N-representability conditions beyond T1 and T2: 7 electrons in 6 orbitals of the cyanomethyl radical with its C1–C2–N angle at 80°

The cyanomethyl radical (C₂H₂N, SMILES [CH2]C#N, with its heavy atoms numbered from the left), with its C1–C2–N angle set to 80°. It lies in the xy plane. Bond lengths in Å: C2–N 1.16. We keep 7 electrons in 6 atom-centred combinations of ROHF/6-31G orbitals of the doublet, and freeze the other 14. They are 1 = sp(N), 2 = pz(C2), 3 = pz(N), 4 = sp(C2), 5 = pz(C1), 6 = p(N).

H = Σ h_pq E_pq + ½ Σ (pq|rs)(E_pq E_rs − δ_qr E_ps), where E_pq = a_p†a_q + b_p†b_q, and a and b annihilate up and down electrons. Our bounds are for this finite model, defined by these rounded integrals, with h_pq = h_qp, (pq|rs) = (qp|rs) = (rs|pq) and all others zero. Repulsion integrals under 2 were replaced by their mean field. All energies are in millihartree.
h11 = −3351, h22 = −2670, h33 = −3211, h44 = −2637, h55 = −2145, h66 = −3063, h14 = 37, h16 = 55, h23 = −153, h25 = −125, h35 = −66, h46 = −77
(11|11) = 778, (11|22) = 317, (11|33) = 665, (11|44) = 274, (11|55) = 265, (11|66) = 625, (22|22) = 658, (22|33) = 369, (22|44) = 572, (22|55) = 321, (22|66) = 383, (33|33) = 737, (33|44) = 311, (33|55) = 283, (33|66) = 627, (44|44) = 656, (44|55) = 280, (44|66) = 334, (55|55) = 596, (55|66) = 341, (66|66) = 671
(12|12) = 3, (13|13) = 98, (16|16) = 84, (23|23) = 5, (24|24) = 82, (25|25) = 4, (26|26) = 5, (34|34) = 2, (36|36) = 33, (46|46) = 7, (56|56) = 8
(11|14) = −2, (11|16) = −2, (11|23) = −16, (11|35) = 4, (11|46) = −13, (22|14) = −4, (22|16) = −4, (22|23) = −5, (22|25) = −4, (22|35) = 3, (22|46) = −3, (33|14) = −5, (33|16) = −5, (33|23) = −8, (33|35) = 5, (33|46) = −9, (44|16) = 3, (44|23) = −10, (44|25) = −8, (44|46) = −12, (55|14) = 2, (55|16) = −35, (55|25) = −2, (55|35) = 4, (55|46) = 2, (66|14) = −3, (66|16) = −17, (66|23) = −10, (66|35) = 6, (66|46) = −8
(12|13) = −9, (12|24) = −8, (13|24) = 9, (13|26) = 2, (13|34) = −7, (13|36) = −7, (14|16) = −4, (16|35) = −4, (16|46) = −6, (24|26) = 7, (24|34) = −7, (24|45) = −4, (24|56) = 4, (25|46) = 2, (26|36) = −2, (26|56) = 2

We want a narrow window on the energy E of the lowest doublet. What should we reach for if even the three-index conditions T1 and T2 aren't enough? The variational 2-RDM (two-electron reduced density matrix) lower bound, or bootstrap, is a semidefinite program. Its unknowns are the one- and two-body moments (expectation values), and it minimizes ⟨H⟩ under conditions that the true state meets. The moments that it finds, the minimizer, need not be those of any state. They can be taken real, and averaged over spin rotations and the changes of orbitals' signs that leave H unchanged. For an open shell, averaging over rotations makes the program smaller but the bound weaker. We start with the sum rules ⟨N⟩ = 7, ⟨E_pq N⟩ = 7⟨E_pq⟩ and ⟨S²⟩ = ¾, and with ⟨O†O⟩ ≥ 0 for every O that removes two electrons (the P condition), adds two (Q) or moves one (G). Once we have added the three-index conditions, we set a target for the gap. At each step we try several further conditions, and keep the cheapest that meets the target, or else the cheapest that gains at least three quarters as much as the best.

For orbital 1, say, α1 = a1†a1, β1 = b1†b1, n1 = E11, q1 = n1 − 1, and S1 is its spin. A configuration lists the number of electrons in each orbital. The upper bound comes from a trial state, here the lowest doublet eigenvector, at −12383.999. Its main configurations, with their weights rounded down, are 211210 32.2%, 202210 24.1%, 211111 18.2%, 201220 5.2%, 202111 4.9%, 220111 3.2%. Numbers are computed in floating point unless they are called proved. Proved bounds are rounded outwards. Unproved energies and gains can be off by 1 in their last digit, as we round them so that they add up. Working uses the printed numbers, an expectation value given without working uses the unrounded moments, and a 0 may be a small number rounded.

P, Q and G give −12398.685, which leaves a gap of 14.686. We show a few of the moments, rounded, in units of 10⁻³. We mostly pick ones that differ a lot from the trial state's, or that a test below depends on.
moment | meaning | trial state | minimizer
q2q5 | excess electrons in pz(C2) times excess electrons in pz(C1) | −94 | −101
S2·S5 | spin correlation of pz(C2) and pz(C1) | −133 | −212
S3·S5 | spin correlation of pz(N) and pz(C1) | 96 | 120
S3·S6 | spin correlation of pz(N) and p(N) | 20 | 31
S5·S6 | spin correlation of pz(C1) and p(N) | 14 | 25
E52 | an electron from pz(C2) to pz(C1) | 411 | 457
E24² | a pair from sp(C2) to pz(C2) | −71 | −102
Against the trial state, the minimizer changes the terms of H that move no electrons by −8.33. Among the others, it saves most on moving an electron from pz(C2) to pz(C1) (−12.64).

Erdahl's T1 condition is ⟨O†O + OO†⟩ ≥ 0 for any sum O of products of three annihilators. The three-body terms cancel. T2 is like T1, but for products of a creator followed by two annihilators. The negative eigenvalues of the whole T1 matrix, over spin orbitals, add up to −314 in those units, with most weight on products of the orbitals 235 (16%), 456 (7%), 256 (6%) and 345 (5%). Those of T2 add up to −1522, led by 2†23 (5%), 2†25 (4%), 3†23 (3%) and 5†23 (3%).

To find the numbered tests, we scan thousands of simple inequalities at the minimizer, and pick a few that it breaks, favouring short ones with a large estimated gain.

(1) X = α2 + α3 + α5 − 1 takes integer values, so X(X − 1) ≥ 0.
⟨½X(X − 1)⟩ = ⟨1 − α2 − α3 − α5 + α2α3 + α2α5 + α3α5⟩ = 1000 − 369 − 617 − 520 + 44 + 98 + 352 = −12, which is impossible. The trial state gives 3.4.

(2) Let T = S4 + S6, the spin of sp(C2) and p(N), and R = S − T. They must couple to spin ½, so T·S = ½(S² + T² − R²) is 0 if T² = 0, and otherwise has these ranges: T² = ¾, −¼ to ¾; T² = 2, −½ to 1. So T² − T·S ≥ 0.
⟨T·R⟩ = ⟨S1·S4 + S2·S4 + S3·S4 + S4·S5 + S1·S6 + S2·S6 + S3·S6 + S5·S6⟩ = 0 + 26 + (−26) + (−4) + 0 + (−28) + 31 + 25 = 24
With T·S = T² + T·R, ⟨T² − T·S⟩ = ⟨−T·R⟩ = −24, which is impossible. The trial state gives 6.8.

T2′ extends T2 by letting each of its two squares add its own single annihilators, on any of the same orbitals, to O.
Adding all of T1, which costs 2695, leaves 6.366. Adding all of T2′ as well, which costs 30201, leaves 0.906.

Step 1. Together they give −12384.905, which leaves a gap of 0.906. We set a target of 0.07. The unit is now 10⁻⁴.
moment | meaning | trial state | minimizer
S3·S4 | spin correlation of pz(N) and sp(C2) | −237 | −256
S4·S5 | spin correlation of sp(C2) and pz(C1) | −140 | −180
S5·S6 | spin correlation of pz(C1) and p(N) | 135 | 162
E52 | an electron from pz(C2) to pz(C1) | 4112 | 4125
E61 | an electron from sp(N) to p(N) | 189 | 190
Against the trial state, the minimizer changes the terms of H that move no electrons by −1.30. Among the others, it saves most on moving an electron from pz(C2) to pz(C1) (−0.36), then an electron from sp(N) to p(N) (−0.14), then a pair from sp(N) to pz(N) (−0.11).

We can ask that a few orbitals have a positive reduced density matrix, with only the electron numbers and spins that the other orbitals can complete. Its higher moments are new unknowns, shared with any other condition on those orbitals. Three-positivity is ⟨O†O⟩ ≥ 0 for every O with terms of degree one and three, with the three-body moments as new unknowns.
A condition's cost is its number of Lagrange multipliers: one for an equation or inequality, and r(r + 1)/2 for each spin block with r rows, which makes 2034 for P, Q and G. Its least eigenvalue is that of its matrix at the current minimizer, in the moments' units, with a row for each distinct product of operators. Its gain is the rise in the bound when we add it and solve again. A density matrix has a row for each allowed state. Higher moments are chosen to make the least eigenvalue as large as possible, even where kept conditions share them.
To search for good orbitals for a type and size of condition, we find its least eigenvalue on up to 20 sets, and try those where it is lowest.
condition | cost | least eigenvalue | gain
density matrix of {2,4,5} | 104 | −0.15 | 0.029
density matrix of {2,3,4,5} | 846 | −0.18 | 0.253
density matrix of {2,3,4,6} | 846 | −0.11 | 0.114
density matrix of {2,4,5,6} | 846 | −0.13 | 0.128
density matrices of all triples | 2080 | −0.17 | 0.046
three-positivity on {1,3,4,6} | 5732 | −2.2 | 0.028
three-positivity on {1,2,3,4,6} | 21330 | −3.2 | 0.272
three-positivity on {2,3,4,5,6} | 21330 | −5.4 | 0.470
We keep three-positivity on {2,3,4,5,6}, and the gap falls to 0.436.

Step 2.
moment | meaning | trial state | minimizer
S2·S5 | spin correlation of pz(C2) and pz(C1) | −1334 | −1345
S4·S5 | spin correlation of sp(C2) and pz(C1) | −140 | −148
S5·S6 | spin correlation of pz(C1) and p(N) | 135 | 148
E52 | an electron from pz(C2) to pz(C1) | 4112 | 4124
E61 | an electron from sp(N) to p(N) | 189 | 192

The Brillouin conditions are ⟨[H, E_pq]⟩ = 0, which holds in any eigenstate.
condition | cost | least eigenvalue | gain
Brillouin conditions | 15 | – | 0.000
density matrix of {1,3,6} | 104 | −0.01 | 0.003
density matrix of {1,3,4,6} | 846 | −0.04 | 0.046
density matrix of {1,3,5,6} | 846 | −0.04 | 0.062
density matrix of {1,4,5,6} | 846 | −0.02 | 0.016
three-positivity on {1,3,4,6} | 5732 | −0.39 | 0.011
three-positivity on {1,2,3,4,6} | 21330 | −1.0 | 0.099
three-positivity on {1,3,4,5,6} | 21330 | −1.1 | 0.079
We keep three-positivity on {1,2,3,4,6}, and the gap falls to 0.337.

Step 3.
moment | meaning | trial state | minimizer
S2·S5 | spin correlation of pz(C2) and pz(C1) | −1334 | −1343
S4·S5 | spin correlation of sp(C2) and pz(C1) | −140 | −149
S5·S6 | spin correlation of pz(C1) and p(N) | 135 | 146
E52 | an electron from pz(C2) to pz(C1) | 4112 | 4122
E61 | an electron from sp(N) to p(N) | 189 | 187

condition | cost | least eigenvalue | gain
density matrix of {1,3,6} | 104 | 0.02 | 0.000
density matrix of {1,2,5,6} | 846 | −0.01 | 0.035
density matrix of {1,3,5,6} | 846 | −0.01 | 0.038
density matrix of {2,3,4,5} | 846 | −0.02 | 0.060
three-positivity on {1,3,4,6} | 5732 | 0.06 | 0.000
three-positivity on {1,2,3,5,6} | 21330 | −0.36 | 0.087
three-positivity on {1,2,4,5,6} | 21330 | −0.27 | 0.024
three-positivity on {1,3,4,5,6} | 21330 | −0.09 | 0.011
The last addition has cut the gain of three-positivity on {1,3,4,6} from 0.011 to 0.000. We keep three-positivity on {1,2,3,5,6}, and the gap falls to 0.250.

Step 4. The unit is now 10⁻⁵.
moment | meaning | trial state | minimizer
S2·S5 | spin correlation of pz(C2) and pz(C1) | −13342 | −13439
S4·S5 | spin correlation of sp(C2) and pz(C1) | −1400 | −1466
S5·S6 | spin correlation of pz(C1) and p(N) | 1354 | 1431
E52 | an electron from pz(C2) to pz(C1) | 41117 | 41195
E61 | an electron from sp(N) to p(N) | 1885 | 1877
Against the trial state, the minimizer changes the terms of H that move no electrons by −0.141. Among the others, it saves most on moving an electron from pz(C2) to pz(C1) (−0.220), then an electron from sp(N) to p(N) (−0.109).

condition | cost | least eigenvalue | gain
density matrix of {1,3,6} | 104 | 0.16 | 0.001
density matrix of {1,3,4,6} | 846 | 0.02 | 0.025
density matrix of {1,3,5,6} | 846 | 0.02 | 0.023
density matrix of {2,3,4,5} | 846 | −0.07 | 0.081
three-positivity on {1,3,4,6} | 5732 | 0.40 | 0.000
three-positivity on {1,2,4,5,6} | 21330 | 0.88 | 0.010
three-positivity on {1,3,4,5,6} | 21330 | 0.14 | 0.007
The last addition has raised the gain of the density matrix of {2,3,4,5} from 0.060 to 0.081. We keep the density matrix of {2,3,4,5}, and the gap falls to 0.169.

We stop here, at our limit of four steps.

These four additions cost 64836, and fall short of the target. Leaving out each addition in turn would lose 0.089, 0.061, 0.108 and 0.081. With our additions but without T2′, the gap would be 0.200. For the member of the multiplet with Sz = S, which S₊ annihilates, instead of the average over rotations, P, Q, G, T1 and T2′ alone would leave 0.310.

For the conditions that we kept, the Lagrange multipliers write H as a constant plus terms with nonnegative expectation values (a sum-of-squares certificate, too long to print). Rounding them and the trial state, checking in exact arithmetic and rounding the result outwards proves −12384.168 ≤ E ≤ −12383.998.
Evaluating the certificate in the trial state shows where the remaining gap is, rounded so as to add up: 0.032 in all of T2′, 0.045 in three-positivity on {2,3,4,5,6}, 0.037 in three-positivity on {1,2,3,4,6}, 0.037 in three-positivity on {1,2,3,5,6} and 0.018 in the density matrix of {2,3,4,5}. The other conditions have under 0.001 each.